Ising model on the ABC-stacked triangular lattice, with J₁, J₂ and J₃

The infinite ABC-stacked triangular lattice consists of the integer points (x, y, z) with x − y ≡ z mod 3, with metric R² = x² + xy + y² + 4z². Each site has a spin σ = ±1, and H = Σ J σᵢσⱼ, counting each pair once, with couplings labelled by symmetry class.

class | R² | example | pairs per site
1 | 3 | (0,0,0) to (1,1,0) | 3
2 | 5 | (0,0,0) to (1,0,1) | 3
3 | 8 | (0,0,0) to (0,2,1) | 3

Bound the ground-state energy per site, E₀, for (J₁, J₂, J₃) = (5, 3, 1), (5, −4, −1), (3, −1, 1) and (4, −1, −2).

With spatial averages C = ⟨σᵢσⱼ⟩, the energy per site is E = 3J₁C₁ + 3J₂C₂ + 3J₃C₃. An inequality that holds in every state of a small cluster can be averaged over all the cluster's symmetry images. That makes it a linear constraint on these moments in any configuration, periodic or not. Below, a, b, c, … are the values on a cluster's sites, in order, and brackets give the classes of their pairs. Each step adds a constraint that the last optimum violates, and minimizes E again. The steps were picked from a wider search, with the final certificate known.

For (5, 3, 1), E = 15C₁ + 9C₂ + 3C₃. Term by term, E ≥ −27 at the moments (C₁, C₂, C₃) = (−1, −1, −1).
On the equilateral triangle a (2,−1,0), b (0,0,0), c (1,1,0) [all pairs in class 1], ⟨(a+b+c)²⟩ = 3 + 6C₁ ≥ 1, as the sum is odd, so L₁ = 1 + 3C₁ ≥ 0. It was −2 at the last optimum; now linear programming gives E ≥ −17 at (−1/3, −1, −1).
On the triangle a (0,0,0), b (1,1,0), c (1,0,1) [ab in class 1; ac, bc in 2], (a+b+c)² ≥ 1 gives L₂ = 1 + C₁ + 2C₂ ≥ 0. It was −4/3; now E ≥ −11 at (−1/3, −1/3, −1).
On (0,0,0), (1,1,0), (0,2,1) [ab in 1; bc in 2; ac in 3], (a+b+c)² ≥ 1 gives L₃ = 1 + C₁ + C₂ + C₃ ≥ 0. It was −2/3; now E ≥ −9 at (−1/3, −1/3, −1/3).
On a (0,0,0), b (1,1,0), c (−1,2,0), d (1,0,1), e (0,2,1) [ab, ac, bc, de in 1; ad, bd, be, ce in 2; ae, cd in 3], ⟨(a+b+c+d+e)²⟩ = 5 + 8C₁ + 8C₂ + 4C₃ ≥ 1, so L₄ = 1 + 2C₁ + 2C₂ + C₃ ≥ 0. It was −2/3; now E ≥ −7 at (−1/3, −1/3, 1/3).
The certificate is E + 7 = (5/2)L₁ + (3/2)L₂ + 3L₄, in which no term is negative. From above, a search of periodic cells suggests σ = −1 only where y + 2z ≡ 0, 1 mod 4 (4-site cell). Per cell 8 of 12, 8 of 12 and 4 of 12 pairs are antiparallel, which matches the optimum, so E₀ = −7.
Relative to the ordering energy (a uniformly random configuration’s energy minus this one’s), 7, the gap went 286%, 143%, 57%, 29%, 0, and dropping one constraint reopens it to 71% (L₁), 14% (L₂) or 29% (L₄). For general couplings the multipliers are (2J₁ − J₂ − 2J₃)/2 on L₁, (3J₂ − 6J₃)/2 on L₂ and 3J₃ on L₄. Varying J₃ alone, the proof holds for 0 ≤ J₃ ≤ 3/2. Below 0 the structure is beaten by σ = −1 only where y ≡ 0 mod 2 (2-site cell), with moments (−1/3, −1/3, 1). Above 3/2 it is beaten by σ = −1 only where x + z ≡ 0 mod 2 (2-site cell), with moments (−1/3, 1/3, −1).

For (5, −4, −1), E = 15C₁ − 12C₂ − 3C₃. With L₁ to L₄, E ≥ −20 at (−1/3, 1, 1).
On the sites of L₂, (a+b−c)² ≥ 1 gives L₅ = 1 + C₁ − 2C₂ ≥ 0. It was −4/3; now E ≥ −12 at (−1/3, 1/3, 1).
On the sites of L₃, (a+b−c)² ≥ 1 gives L₆ = 1 + C₁ − C₂ − C₃ ≥ 0. It was −2/3; now E ≥ −10 at (−1/3, 1/3, 1/3).
On the sites of L₄, ⟨(a+b+c−d−e)²⟩ = 5 + 8C₁ − 8C₂ − 4C₃ ≥ 1, so L₇ = 1 + 2C₁ − 2C₂ − C₃ ≥ 0. It was −2/3; now E ≥ −8 at (−1/3, 1/3, −1/3).
The certificate is E + 8 = 2L₁ + 3L₅ + 3L₇. Take σ = −1 only where y ≡ 0, 1 mod 4 (4-site cell). Per cell 8 of 12, 4 of 12 and 8 of 12 pairs are antiparallel, which matches the optimum, so E₀ = −8.
Relative to the ordering energy, 8, the gap went 150%, 50%, 25%, 0, and dropping one constraint reopens it to 13% (L₁), 25% (L₅) or 25% (L₇). As C₂ = 1/3 + (1/6)L₁ − (1/2)L₅, any configuration within ε of E₀ has 1/3 − (1/6)ε ≤ C₂ ≤ 1/3 + (1/12)ε.

For (3, −1, 1), E = 9C₁ − 3C₂ + 3C₃. With L₁ to L₇, E ≥ −7 at (−1/3, 1/3, −1).
The certificate is E + 7 = (5/2)L₁ + (3/2)L₅ + 3(1 + C₃). Take σ = −1 only where x + z ≡ 0 mod 2 (2-site cell). Per cell 4 of 6, 2 of 6 and 6 of 6 pairs are antiparallel, which matches the optimum, so E₀ = −7.
Relative to the ordering energy, 7, dropping one constraint reopens the gap to 14% (L₅). Dropping just L₁ costs nothing. The simpler choice of σ = +1 everywhere has moments (1, 1, 1), so the certificate's nonzero terms are L₁ = 4 and 1 + C₃ = 2, and it lies (5/2)·4 + 3·2 = 16 above the lower bound.

For (4, −1, −2), E = 12C₁ − 3C₂ − 6C₃. With L₁ to L₇, E ≥ −9 at (−1/3, −1/3, 1).
The certificate is E + 9 = 3L₁ + (3/2)L₇ + (9/2)(1 − C₃). Take σ = −1 only where y ≡ 0 mod 2 (2-site cell). Per cell 4 of 6, 4 of 6 and 0 of 6 pairs are antiparallel, which matches the optimum, so E₀ = −9.
For general couplings the multipliers are J₁ + J₂ on L₁, −3J₂/2 on L₇ and (3J₂ − 6J₃)/2 on (1 − C₃). Varying J₃ alone, the proof holds for J₃ ≤ −1/2. Above −1/2 the structure is beaten by σ = −1 only where y ≡ 0, 1 mod 4 (4-site cell), with moments (−1/3, 1/3, −1/3).

The searches whose results were kept took 1 s.